Casimir bounds for Fe₈Cu₃ as an 11-site fragment of the simple cubic lattice

Sites 1…5, 7, 9, 11 are Fe³⁺ (s = 5/2); sites 6, 8, 10 are Cu²⁺ (s = 1/2). H = Σ J Sᵢ·Sⱼ over 15 bonds (model values, cm⁻¹):
J = 40 on 2–3, 3–4
J = 30 on 1–3, 3–5, 3–7
J = 20 on 2–6, 4–8, 5–10, 6–7, 6–9, 7–8, 7–10, 8–11, 9–10, 10–11
Bound E₀, the lowest of its 1.3×10⁷ energies, by splitting H into solvable pieces.

Bounds, including those in the coupled state's steps, are rounded outwards (lower ones down, upper ones up). Gaps, the slack and its shares come from the printed numbers.

If H is a sum of pieces, E₀ is at least the sum of their lowest eigenvalues. S(A) sums the spins on the sites A, so S(A)² = Σ s(s+1) + 2Σ Sᵢ·Sⱼ. Two such spins of sizes a and b, coupled to c (written a ⊗ b → c), have S(A)·S(B) = [c(c+1) − a(a+1) − b(b+1)]/2. Images are under (2 4)(6 8)(9 11).

Minimizing each bond, E₀ ≥ −3×30×(5/2)×(5/2 + 1) − 2×40×(5/2)×(5/2 + 1) − 10×20×(1/2)×(5/2 + 1) = −1837.5. That would need S₃·S(1,2,4,5,7) = −5×8.75 = −43.75, below its minimum −33.75.

A star is a site with some of its neighbours. A linear program shares the couplings among stars:
  30 S₃·S(1,2,4,5,7) ≥ −30×(5/2)×(25/2 + 1) = −1012.5
  20 S₁₀·S(5,7,9,11) ≥ −20×(1/2)×(10 + 1) = −110
  20 S₆·S(2,7,9) ≥ −20×(1/2)×(15/2 + 1) = −85; likewise S₈·S(4,7,11)
  10 S₃·S(2,4) ≥ −10×(5/2)×(5 + 1) = −150
Pairs in several pieces get their full J: 30 + 10 = 40 on 2–3 (and pairs equivalent by symmetry). So E₀ ≥ −1012.5 − 110 − 2×85 − 150 = −1442.5. Bicliques such as S(2,7)·S(3,6) gain nothing.

Any state's mean energy bounds E₀ from above. A collinear state with 3, 6, 8, 10 down satisfies every bond and gives −2×250 − 3×187.5 − 10×25 = −1312.5. In a coupled state Sᵢ acts as gᵢS(A) (projection theorem), with g = 1 at first. Joining A to B adds the energy K times the product S(A)·S(B), where K = Σ J gᵢgⱼ over the bonds between them:
  Align S(1,2,4,5,7) to 25/2: g = 1/5.
  Align S(6,10) to 1: g = 1/2.
  S(1,2,4,5,7) with S₃, 25/2 ⊗ 5/2 → 10: product (110 − 168.75 − 8.75)/2 = −33.75, K = 3×30×(1/5) + 2×40×(1/5) = 34, energy −1147.5; g scales by (168.75 − 33.75)/110 = 27/22 and −5/22.
  S(1…5,7) with S₁₁, 10 ⊗ 5/2 → 25/2: product (168.75 − 110 − 8.75)/2 = 25, K = 0, energy 0; g scales by (110 + 25)/168.75 = 4/5 and 1/5.
  S(1…5,7,11) with S₈, 25/2 ⊗ 1/2 → 12: product (156 − 168.75 − 0.75)/2 = −6.75, K = 2×20×(54/275) + 20×(1/5) = 652/55, energy −4401/55; g scales by (168.75 − 6.75)/156 = 27/26 and −1/26.
  S(1…5,7,8,11) with S₉, 12 ⊗ 5/2 → 29/2: product (224.75 − 156 − 8.75)/2 = 30, K = 0, energy 0; g scales by (156 + 30)/224.75 = 24/29 and 5/29.
  S(1…5,7,8,9,11) with S(6,10), 29/2 ⊗ 1 → 27/2: product (195.75 − 224.75 − 2)/2 = −15.5, K = 4×20×(17496/103675)×(1/2) + 2×20×(5/29)×(1/2) + 20×(324/1885)×(1/2) > 11.917, energy < −184.7.
So E₀ ≤ −1147.5 − 4401/55 − 184.7 < −1412.2, with S = 27/2.

method | certified E₀ | relative gap to −1423.84
15 bonds | ≥ −1837.5 | 29%
+ 61 stars | ≥ −1442.5 | 1.3%
+ 5 bicliques | ≥ −1442.5 | 1.3%
+ mixtures of S(A)², S(B)², S(A)·S(B) on pairs, ≤ 6 connected sites, stars or bicliques (0.7 s) | ≥ −1442.5 | 1.3%
SDP, ⟨O†O⟩ ≥ 0 for O linear in the spins (34 moments, <0.1 s) | ≥ −1999.9 | 40%
SDP, O quadratic (772 moments, 0.8 s) | ≥ −1424.17 | 0.023%
collinear | ≤ −1312.5 | 7.8%
coupled | ≤ −1412.2 | 0.82%
matrix-product state (73 multiplets kept, S = 27/2, 2 s) | ≤ −1423.84 | 0

Uncertified ⟨Sᵢ·Sⱼ⟩, averaged over images, in the matrix-product state (coupled state in brackets): −6.65 (−6.75) on 1–3, −6.88 (−6.75) on 2–3, −1.37 (−1.32) on 2–6, −6.63 (−6.75) on 3–5, −6.60 (−6.75) on 3–7, −1.35 (−1.31) on 5–10, −1.38 (−1.32) on 6–7, −1.45 (−1.34) on 6–9, −1.34 (−1.31) on 7–10, −1.38 (−1.33) on 9–10. The last split's slack, −1423.84 + 1442.5 = 18.66, divides among its pieces by how far their means in that state (from unrounded correlations) exceed their minima:
piece | mean | minimum | share with images
10 S₃·S(2,4) | −137.6 | −150 | 66%
30 S₃·S(1,2,4,5,7) | −1009.1 | −1012.5 | 18%
20 S₆·S(2,7,9) | −84.0 | −85 | 11%
20 S₁₀·S(5,7,9,11) | −109.14 | −110 | 5%